The Lipkin–Meshkov–Glick model with 50 fermions: bounds from sums of squares

50 fermions occupy two 50-fold levels a distance 40 apart, in the multiplet of largest quasi-spin. They have the pair-scattering term −(S₊² + S₋²)/2, an exchange term −2 (S_x² + S_y²) and a one-body mixing −2.5 S_x. On the 51 states of S = 25, with [S_x, S_y] = iS_z,
H = −3 S_x² − S_y² − 2.5 S_x + 40 S_z.
Bound the lowest eigenvalue E.

Bounds are rounded outwards (lower ones down, upper ones up). Gaps and percentages come from the printed numbers, unless stated otherwise.

A coherent state along the unit vector n has ⟨S_x²⟩ = 612.5 n_x² + 12.5, so ⟨H⟩ = −1837.5 n_x² − 612.5 n_y² − 62.5 n_x + 1000 n_z − 50. At n = (√0.928711, 0, −0.267), E ≤ −2083.737. At the unrounded minimum the curvatures of ⟨H⟩/S are 100.59 and 139.08, so harmonic fluctuations would lower its −2083.7378 by (√139.08 − √100.59)²/4, to −2084.5155 (uncertified). With m the projection on the unrounded best n, the states m = 24 and 23 lie 120 and 235 above m = 25, and |⟨25|H|23⟩| ≈ 13.7. Mixing m ≥ 23 gives E ≤ −2084.5396, m ≥ 21 gives E ≤ −2084.5498 and m ≥ 17 gives E ≤ −2084.5500.

Berezin–Lieb. H is an integral over coherent-state projectors, which resolve the identity, of a function found by S_x → 26 n_x and S_x² → 26·26.5 n_x² − 13. So E is at least that function's minimum on the sphere. The function is −2067 n_x² − 689 n_y² − 65 n_x + 1040 n_z + 52. Adding 2100.761 (n² − 1) and completing squares, E ≥ 52 − 2100.761 − 32.5²/33.761 − 520²/2100.761 ≥ −2208.763.

Real squares. Adding 3.05 times the Casimir S_x² + S_y² + S_z² = 650 gives H + 1982.5 = 0.05 S_x² + 2.05 S_y² + 3.05 S_z² − 2.5 S_x + 40 S_z. Completing each square, E ≥ −1982.5 − 1.25²/0.05 − 20²/3.05 ≥ −2144.898. Equality would need the sharp values S_x = 25, S_y = 0 and S_z ≈ −6.56, against ΔS_y ΔS_z ≥ |⟨S_x⟩|/2 = 12.5.

Complex squares are positive too, and bring in the commutators:
A = 0.00102 S_x − 0.0002 iS_y − 0.02475, A†A = 0.0000010404 S_x² + 0.00000004 S_y² − 0.00005049 S_x + 0.000000204 S_z + 0.0006125625,
B = 3.00102 S_z − 2.4505 iS_y + 19.9999, B†B = 6.00495025 S_y² + 9.0061210404 S_z² − 7.35399951 S_x + 120.040199796 S_z + 399.99600001.
With 3.00102 times the Casimir,
H + 1950.663 = 0.00102 S_x² + 2.00102 S_y² + 3.00102 S_z² − 2.5 S_x + 40 S_z = A†A/0.00102 + B†B/3.00102 + r S_y² − 0.02475²/0.00102 − 19.9999²/3.00102,
where r = 2.00102 − 0.0002²/0.00102 − 2.4505²/3.00102 ≈ 1.1×10⁻⁵ > 0. So E ≥ −1950.663 − 0.02475²/0.00102 − 19.9999²/3.00102 ≥ −2084.55024.

Diagonalization gives E ≤ −2084.550010, which is about 0.812 below the best coherent state's −2083.7378. Gaps are shares of that 0.812. The harmonic estimate is too high by 4.3%. The best sums of squares of polynomials of degree d in the spin give these bounds, beside the (uncertified) moments of their dual solutions. Each row has its own certificate, which isn't printed, so d = 1 can beat the rounded squares above.
d | operators | E ≥ | gap | ⟨S_x²⟩ | ⟨S_y²⟩ | ⟨S_z²⟩ | ⟨S_x⟩ | ⟨S_z⟩ | time
1 | 4 | −2084.550027 | 0.0021% | 581.00 | 14.75 | 54.25 | 24.09 | −6.66 | 20 ms
exact | – | −2084.550011 | – | 581.00 | 14.75 | 54.25 | 24.09 | −6.66 | –

For other spins, with the linear terms multiplied by S/25, the energy, that scale and each method's gap are below. The row S = 25 uses the figures above, and the others unrounded ones.
S | E ≤ | scale | Berezin–Lieb | real squares | d = 1 | d = 2
6 | −123.023 | 0.198 | 16057% | 7296% | 5374% | 2.9%
25/2 | −525.151 | 0.408 | 15550% | 7393% | 3534% | 0.48%
25 | −2084.550 | 0.812 | 15297% | 7432% | 0.0021% | –
50 | −8306.263 | 1.62 | 15159% | 7446% | 0.024% | ≤0.01%
100 | −33161.347 | 3.24 | 15092% | 7454% | 0.018% | ≤0.01%